The saturation field of a Heisenberg magnet on an infinite decorated chain of three sites per cell

Site i has spin sᵢ and spin vector Sᵢ (ħ = 1). H is the sum of h over all shifts of the site numbers by multiples of 3. When −BΣᵢ Sᵢᶻ is added, the fully polarized state is a ground state exactly when B ≥ B*. Enclose B* for
  (a) h = S₁·S₂ + S₁·S₃ + S₁·S₅ + S₂·S₆ + S₃·S₅, with all spins 1/2
  (b) h = 2S₁·S₂ + S₁·S₃ + 2S₁·S₅ + S₂·S₆ + 3S₃·S₅, with all spins 1/2
  (c) h = S₁·S₂ + S₁·S₃ + S₁·S₅ + S₂·S₆ + S₃·S₅, with all spins 1
  (d) h = 2S₁·S₂ + S₁·S₃ + S₁·S₅ + 2S₂·S₆ + 2S₃·S₅, with all spins 1/2

Bounds are rounded outwards (lower ones down, upper ones up). Percentages come from the rounded numbers as printed.

(a) Put nᵢ = sᵢ − Sᵢᶻ ≥ 0 and let J be the couplings. Counted from the polarized state, the energy is Σ Jnᵢnⱼ + Σ (B − Σⱼ Jsⱼ)nᵢ plus the transverse exchange. With |A|² = A†A, that exchange is the cross part of W/2, where
  W = (1/2)|2S₁⁺ + S₂⁺|² + (1/2)|S₂⁺ + 2S₆⁺|² + |S₁⁺ + S₃⁺ + S₅⁺|² + translates.
The rest of W is Σ κᵢSᵢ⁻Sᵢ⁺, and Sᵢ⁻Sᵢ⁺ = nᵢ(2sᵢ + 1 − nᵢ) ≤ 2sᵢnᵢ. Both W and Σ Jnᵢnⱼ are nonnegative and can be dropped. So no number of flips lowers the energy once B ≥ Σⱼ Jsⱼ + κᵢsᵢ at every site:
site | Σⱼ Jsⱼ | κᵢ | field
1 | 3/2 | 2 + 1 = 3 | 3
2 | 2 | 1/2 + 1/2 + 1 = 2 | 3
3 | 3/2 | 2 + 1 = 3 | 3
So B* ≤ 3.

One magnon, made by Σ uᵢSᵢ⁻, lowers the energy if B < Σ Jsᵢsⱼ(uᵢ − uⱼ)²/Σ sᵢuᵢ². With u = (−1, 2, −1) in every cell,
  B* ≥ [3²]/[1² + (1/2)·2²] = 3. The bounds meet, so B* = 3.

(b) Now
  W = |2S₁⁺ + S₂⁺|² + (1/2)|2S₁⁺ + S₅⁺|² + (1/2)|S₂⁺ + 2S₆⁺|² + |2S₃⁺ + S₅⁺|² + |S₁⁺ + S₃⁺ + S₅⁺|² + translates.
It is enough that B reach these fields:
site | Σⱼ Jsⱼ | κᵢ | field
1 | 5/2 | 4 + 2 + 1 = 7 | 6
2 | 4 | 1 + 1/2 + 1/2 + 1 + 1 = 4 | 6
3 | 5/2 | 2 + 4 + 1 = 7 | 6
So B* ≤ 6.

With u = (−1, 2, −1) in every cell,
  B* ≥ [2·3²]/[1² + (1/2)·2²] = 6. The bounds meet, so B* = 6.

(c) Now
  W = (1/2)|2S₁⁺ + S₂⁺|² + (1/2)|S₂⁺ + 2S₆⁺|² + |S₁⁺ + S₃⁺ + S₅⁺|² + translates.
It is enough that B reach these fields:
site | Σⱼ Jsⱼ | κᵢ | field
1 | 3 | 2 + 1 = 3 | 6
2 | 4 | 1/2 + 1/2 + 1 = 2 | 6
3 | 3 | 2 + 1 = 3 | 6
So B* ≤ 6.

With u = (−1, 2, −1) in every cell,
  B* ≥ [4·3²]/[2·1² + 2²] = 6. The bounds meet, so B* = 6.

(d) Now
  W = (1/6)|2S₁⁺ + S₂⁺|² + (5/9)|3S₁⁺ + S₂⁺|² + (1/6)|S₂⁺ + 2S₆⁺|² + (5/18)|2S₂⁺ + 3S₆⁺|² + (1/6)|3S₃⁺ + 2S₅⁺|² + |S₁⁺ + S₃⁺ + S₅⁺|² + translates.
It is enough that B reach these fields:
site | Σⱼ Jsⱼ | κᵢ | field
1 | 2 | 2/3 + 5 + 1 = 20/3 | 16/3
2 | 7/2 | 1/6 + 5/9 + 1/6 + 10/9 + 2/3 + 1 = 11/3 | 16/3
3 | 5/2 | 2/3 + 5/2 + 3/2 + 1 = 17/3 | 16/3
So B* ≤ 16/3.

With u = (−1, 3, −2) in every cell,
  B* ≥ [(3/4)·4² + (1/4)·1² + 5²]/[(1/2)·1² + (1/2)·3² + (1/2)·2²] = 149/28 ≥ 5.3214.

Hence 5.3214 ≤ B* ≤ 5.3334, a gap of 0.23% of the lower bound.